Adsorbed layer on the two-sublattice honeycomb lattice, with a hard core, V₂′, V₃, V₄ and ε_B

The infinite two-sublattice honeycomb lattice consists of the integer points (x, y) with x − y ≡ 1 (type A) or 2 (type B) mod 3, with metric R² = x² + xy + y². Each site has an occupation n = 0 or 1, and H = Σ V nᵢnⱼ, counting each pair once, with couplings labelled by symmetry class. No two particles may form a pair of class 1 or 2. A particle also costs ε_B on type B. The particles model adatoms on the fcc (A) and hcp (B) hollows of a (111) face, ignoring any lower symmetry of the substrate.

class | R² | example | pairs per site
1 | 1 | (1,0) to (0,1), A–B | 3/2
2 | 3 | (1,0) to (0,2), A–A | 3/2
2′ | 3 | (2,0) to (0,1), B–B | 3/2
3 | 4 | (1,0) to (−1,0), A–B | 3/2
4 | 7 | (−2,0) to (0,1), A–B | 3

Bound the least energy per site E₀ at each coverage θ from 0 to close packing, for (V₂′, V₃, V₄, ε_B) = (20, 11, 2, 16), (6, 2, 5, 0), (3, 2, 3, 2), (4, 1, 1, 2), (5, 4, 1, 2) and (3, 1, −1, 0).

With spatial averages θ = ⟨n⟩ and P = ⟨nᵢnⱼ⟩, the energy per site is E = (3/2)V₂′P₂′ + (3/2)V₃P₃ + 3V₄P₄ + (1/2)ε_B θ_B. An inequality that holds in every state of a small cluster can be averaged over all the cluster's symmetry images. That makes it a linear constraint on these moments in any configuration, periodic or not. Below, a, b, c, … are the values on a cluster's sites, in order, and brackets give the classes of their pairs. Coexisting domains of two structures attain the chord between their points (θ, E). Kanamori's method proves a chord to be E₀ by writing E minus the chord as a sum of nonnegative terms. Overall θ = (θ_A + θ_B)/2.

For (20, 11, 2, 16), E = 8θ_B + 30P₂′ + (33/2)P₃ + 6P₄. A search of periodic cells suggests these structures, with moments (θ_A, θ_B, P₂′, P₃, P₄):
I: the empty lattice; (0, 0, 0, 0, 0); θ = 0, E = 0
II: particles only at (1,0), with periods (3,0), (0,3) (6-site √3×√3 cell); (1/3, 0, 0, 0, 0); θ = 1/6, E = 0
III: particles only where 4x − y ≡ 1, 11 mod 12 (8-site cell); (1/4, 1/4, 0, 1/6, 1/12); θ = 1/4, E = 21/4
IV: particles only where 4x − y ≡ 1, 8, 14 mod 15 (10-site cell); (1/5, 2/5, 2/15, 2/15, 2/15); θ = 3/10, E = 51/5
V: particles only where 4x − y ≡ 1, 8, 11, 14, 20 mod 21 (14-site √7×√7 cell); (1/7, 4/7, 2/7, 1/7, 1/7); θ = 5/14, E = 229/14
VI: vacancies on type A and particles on type B; (0, 1, 1, 0, 0); θ = 1/2, E = 38

Chord I–II is exact, as E = 8θ_B + 30P₂′ + (33/2)P₃ + 6P₄ ≥ 0.
On the 4-site cluster a (−1,0), b (1,0), c (0,1), d (0,2) [types BABA; bc, bd, cd excluded; ac in class 2′; ab in 3; ad in 4], the integer N = b+c+d−a has ⟨N⟩ = 2θ_A and ⟨N²⟩ = 2θ_A + 2θ_B − 2P₂′ − 2P₃ − 2P₄, so N(N−1) ≥ 0 gives L₁ = θ_B − P₂′ − P₃ − P₄ ≥ 0.
On the 5-site cluster a (1,0), b (2,0), c (−1,1), d (0,1), e (0,2) [types ABABA; ab, ac, ad, ae, cd, ce, de excluded; bd in 2′; be in 3; bc in 4], N = a+b+c+d+e has ⟨N⟩ = 3θ_A + 2θ_B and ⟨N²⟩ = 3θ_A + 2θ_B + 2P₂′ + 2P₃ + 2P₄, so (N−1)(N−2) ≥ 0 gives L₂ = 1 − 3θ_A − 2θ_B + P₂′ + P₃ + P₄ ≥ 0.
On the regular hexagon a (1,0), b (2,0), c (0,1), d (2,1), e (0,2), f (1,2) [types ABBAAB; ab, ac, ad, ae, bd, ce, de, df, ef excluded; bc, bf, cf in 2′; af, be, cd in 3], N = a+b+c+d+e+f has ⟨N⟩ = 3θ_A + 3θ_B and ⟨N²⟩ = 3θ_A + 3θ_B + 6P₂′ + 6P₃, so (N−1)(N−2) ≥ 0 gives L₃ = 1 − 3θ_A − 3θ_B + 3P₂′ + 3P₃ ≥ 0.
Chord II–III is exact, as E − (63θ − 21/2) = L₁ + 7L₂ + (7/2)L₃ + (27/2)P₂′ ≥ 0.
On the centred triangle a (1,−1), b (1,0), c (2,0), d (0,1) [types BABB; ab, bc, bd excluded; ac, ad, cd in 2′], N = a+b+c+d has ⟨N⟩ = θ_A + 3θ_B and ⟨N²⟩ = θ_A + 3θ_B + 6P₂′, so (N−1)(N−2) ≥ 0 gives L₄ = 1 − θ_A − 3θ_B + 3P₂′ ≥ 0.
Chord III–IV is exact, as E − (99θ − 39/2) = (11/2)L₁ + (23/2)L₂ + (7/2)L₃ + (9/2)L₄ ≥ 0.
On a (1,0), b (2,0), c (0,1), d (2,1), e (0,2) [types ABBAA; ab, ac, ad, ae, bd, ce, de excluded; bc in 2′; be, cd in 3], N = a+b+c+d+e has ⟨N⟩ = 3θ_A + 2θ_B and ⟨N²⟩ = 3θ_A + 2θ_B + 2P₂′ + 4P₃, so (N−1)(N−2) ≥ 0 gives L₅ = 1 − 3θ_A − 2θ_B + P₂′ + 2P₃ ≥ 0.
Chord IV–V is exact, as E − ((431/4)θ − 177/8) = (37/8)L₁ + (85/8)L₂ + (25/4)L₄ + (21/4)L₅ ≥ 0.
On (−1,0), (1,0) [types BA; in class 3], L₆ = ⟨b(1−a)⟩ = θ_A − P₃ ≥ 0.
Chord V–VI is exact, as E − ((303/2)θ − 151/4) = (31/4)L₁ + (55/4)L₂ + 24L₅ + (75/2)L₆ ≥ 0.
Also 1/2 − θ = (1/6)L₁ + (1/6)L₂ + (1/3)(1 − θ_B), so VI is close-packed.

So at chemical potential μ the ground state has θ = 1/6 for 0 < μ < 63, θ = 1/4 for 63 < μ < 99, θ = 3/10 for 99 < μ < 431/4 and θ = 5/14 for 431/4 < μ < 303/2. A linear program at fixed θ also bounds E₀, starting from the range that the one-site moments leave each term alone (Fréchet's inequalities). The table gives its bound at the θ of II, III, IV, V and VI as larger clusters are admitted, and the worst gap there, relative to |E| = 38 of VI.

θ | 1/6 | 1/4 | 3/10 | 5/14 | 1/2 | gap
each term alone (Fréchet) | 0 | 0 | 0 | 0 | 0 | 100%
plus L on ≤ 4 sites | 0 | 0 | 0 | 0 | 0 | 100%
plus L on ≤ 5 sites | 0 | 77/16 | 51/5 | 229/14 | 38 | 1.2%
plus L on ≤ 6 sites | 0 | 21/4 | 51/5 | 229/14 | 38 | 0

For (6, 2, 5, 0), E = 9P₂′ + 3P₃ + 15P₄. The candidates are:
I: θ = 0, E = 0
VII: particles only at (0,1), with periods (3,0), (0,3) (6-site √3×√3 cell); (0, 1/3, 0, 0, 0); θ = 1/6, E = 0
VIII: particles only at (1,0), (1,2), with periods (2,2), (−2,4) (8-site 2×2 cell); (1/4, 1/4, 0, 1/4, 0); θ = 1/4, E = 3/4
IX: particles only at (2,0), (0,1), with periods (3,0), (0,3) (6-site √3×√3 cell); (0, 2/3, 1/3, 0, 0); θ = 1/3, E = 3
VI: θ = 1/2, E = 9

Chord I–VII is exact, as E = 9P₂′ + 3P₃ + 15P₄ ≥ 0.
On a (1,0), b (2,0), c (−1,1), d (0,1), e (0,2), f (1,2) [types ABABAB; ab, ac, ad, ae, cd, ce, de, ef excluded; bd, bf, df in 2′; af, be in 3; bc, cf in 4], N = a+b+c+d+e+f has ⟨N⟩ = 3θ_A + 3θ_B and ⟨N²⟩ = 3θ_A + 3θ_B + 6P₂′ + 4P₃ + 4P₄, so (N−1)(N−2) ≥ 0 gives L₇ = 1 − 3θ_A − 3θ_B + 3P₂′ + 2P₃ + 2P₄ ≥ 0.
Chord VII–VIII is exact, as E − (9θ − 3/2) = (3/2)L₇ + (9/2)P₂′ + 12P₄ ≥ 0.
Chord VIII–IX is exact, as E − (27θ − 6) = (9/2)L₂ + (3/2)L₄ + (3/2)L₆ + (21/2)P₄ ≥ 0.
Chord IX–VI is exact, as E − (36θ − 9) = 9L₂ + 6L₆ + 3θ_A + 6P₄ ≥ 0.
So θ = 1/6 for 0 < μ < 9, θ = 1/4 for 9 < μ < 27 and θ = 1/3 for 27 < μ < 36.

For (3, 2, 3, 2), E = θ_B + (9/2)P₂′ + 3P₃ + 9P₄. The candidates are:
I: θ = 0, E = 0
II: θ = 1/6, E = 0
VIII: θ = 1/4, E = 1
IX: θ = 1/3, E = 13/6
VI: θ = 1/2, E = 11/2

Chord I–II is exact, as E = θ_B + (9/2)P₂′ + 3P₃ + 9P₄ ≥ 0.
Chord II–VIII is exact, as E − (12θ − 2) = L₂ + L₇ + (1/2)P₂′ + 6P₄ ≥ 0.
Chord VIII–IX is exact, as E − (14θ − 5/2) = (3/2)L₂ + (1/4)L₄ + (3/4)L₇ + 6P₄ ≥ 0.
Chord IX–VI is exact, as E − (20θ − 9/2) = (9/2)L₂ + (3/2)L₆ + 2θ_A + (9/2)P₄ ≥ 0.
So θ = 1/6 for 0 < μ < 12, θ = 1/4 for 12 < μ < 14 and θ = 1/3 for 14 < μ < 20.

For (4, 1, 1, 2), E = θ_B + 6P₂′ + (3/2)P₃ + 3P₄. The candidates are:
I: θ = 0, E = 0
II: θ = 1/6, E = 0
VIII: θ = 1/4, E = 5/8
V: θ = 5/14, E = 41/14
VI: θ = 1/2, E = 7

Chord I–II is exact, as E = θ_B + 6P₂′ + (3/2)P₃ + 3P₄ ≥ 0.
Chord II–VIII is exact, as E − ((15/2)θ − 5/4) = L₂ + (1/4)L₇ + (17/4)P₂′ + (3/2)P₄ ≥ 0.
Chord VIII–V is exact, as E − ((43/2)θ − 19/4) = (3/4)L₁ + (15/4)L₂ + L₄ + (3/2)L₆ ≥ 0.
Chord V–VI is exact, as E − ((57/2)θ − 29/4) = (5/4)L₁ + (17/4)L₂ + 3L₅ + (15/2)L₆ ≥ 0.
So θ = 1/6 for 0 < μ < 15/2, θ = 1/4 for 15/2 < μ < 43/2 and θ = 5/14 for 43/2 < μ < 57/2. At θ = 1/2 the linear program's bound, with Fréchet's inequalities always kept, drops from 7 to 23/4 without L₁. No other single L matters there.

For (5, 4, 1, 2), E = θ_B + (15/2)P₂′ + 6P₃ + 3P₄. The candidates are:
I: θ = 0, E = 0
II: θ = 1/6, E = 0
III: θ = 1/4, E = 3/2
IX: θ = 1/3, E = 19/6
VI: θ = 1/2, E = 17/2

Chord I–II is exact, as E = θ_B + (15/2)P₂′ + 6P₃ + 3P₄ ≥ 0.
Chord II–III is exact, as E − (18θ − 3) = L₂ + L₃ + L₇ + (1/2)P₂′ ≥ 0.
Chord III–IX is exact, as E − (20θ − 7/2) = (3/2)L₂ + L₃ + (1/4)L₄ + (3/4)L₇ ≥ 0.
Chord IX–VI is exact, as E − (32θ − 15/2) = 3L₂ + (9/2)L₅ + 6L₆ + (1/2)θ_A ≥ 0.
So θ = 1/6 for 0 < μ < 18, θ = 1/4 for 18 < μ < 20 and θ = 1/3 for 20 < μ < 32.

For (3, 1, −1, 0), E = (9/2)P₂′ + (3/2)P₃ − 3P₄. The candidates are:
I: θ = 0, E = 0
X: particles only where 4x − y ≡ 1, 8 mod 18 (12-site cell); (1/6, 1/6, 0, 0, 1/12); θ = 1/6, E = −1/4
III: θ = 1/4, E = 0
IV: θ = 3/10, E = 2/5
V: θ = 5/14, E = 15/14
VI: θ = 1/2, E = 9/2

On a (1,0), b (2,0), c (0,1), d (1,3) [types ABBA; ab, ac excluded; bc in 2′; bd, cd in 4; ad in a further class 5, with R² = 9], N = a+b+c−d has ⟨N⟩ = 2θ_B and ⟨N²⟩ = 2θ_A + 2θ_B + 2P₂′ − 4P₄ − 2P₅, so N(N−1) ≥ 0 gives θ_A + P₂′ − 2P₄ − P₅ ≥ 0. On a (0,−1), b (2,0), c (−1,1), d (0,2) [types ABAA; ac, cd excluded; bd in 3; ab, bc in 4; ad in 5], N = a−b+c+d has ⟨N⟩ = 3θ_A − θ_B and ⟨N²⟩ = 3θ_A + θ_B − 2P₃ − 4P₄ + 2P₅, so N(N−1) ≥ 0 gives θ_B − P₃ − 2P₄ + P₅ ≥ 0. Adding these two cancels P₅ and leaves L₈ = θ_A + θ_B + P₂′ − P₃ − 4P₄ ≥ 0.
Chord I–X is exact, as E + (3/2)θ = (3/4)L₈ + (15/4)P₂′ + (9/4)P₃ ≥ 0.
Chord X–III is exact, as E − (3θ − 3/4) = (3/4)L₃ + (3/4)L₈ + (3/2)P₂′ ≥ 0.
On the rectangle a (−1,0), b (1,0), c (−2,2), d (0,2) [types BABA; bd excluded; ac in 2′; ab, cd in 3; ad, bc in 4], N = b+d−a−c has ⟨N⟩ = 2θ_A − 2θ_B and ⟨N²⟩ = 2θ_A + 2θ_B + 2P₂′ − 4P₃ − 4P₄, so N(N+1) ≥ 0 gives L₉ = 2θ_A + P₂′ − 2P₃ − 2P₄ ≥ 0.
Chord III–IV is exact, as E − (8θ − 2) = 2L₁ + (3/2)L₃ + (1/2)L₄ + (1/2)L₉ ≥ 0.
Chord IV–V is exact, as E − ((47/4)θ − 25/8) = (5/4)L₁ + (7/8)L₄ + (9/4)L₅ + (7/8)L₉ ≥ 0.
Chord V–VI is exact, as E − (24θ − 15/2) = 3L₁ + (15/2)L₅ + (21/2)L₆ ≥ 0.
So θ = 1/6 for −3/2 < μ < 3, θ = 1/4 for 3 < μ < 8, θ = 3/10 for 8 < μ < 47/4 and θ = 5/14 for 47/4 < μ < 24. At θ = 1/2 the linear program's bound drops from 9/2 to 5/2 without L₁. No other single L matters there.

The searches whose results were kept took 0.1 s, with candidate clusters and inequalities already listed.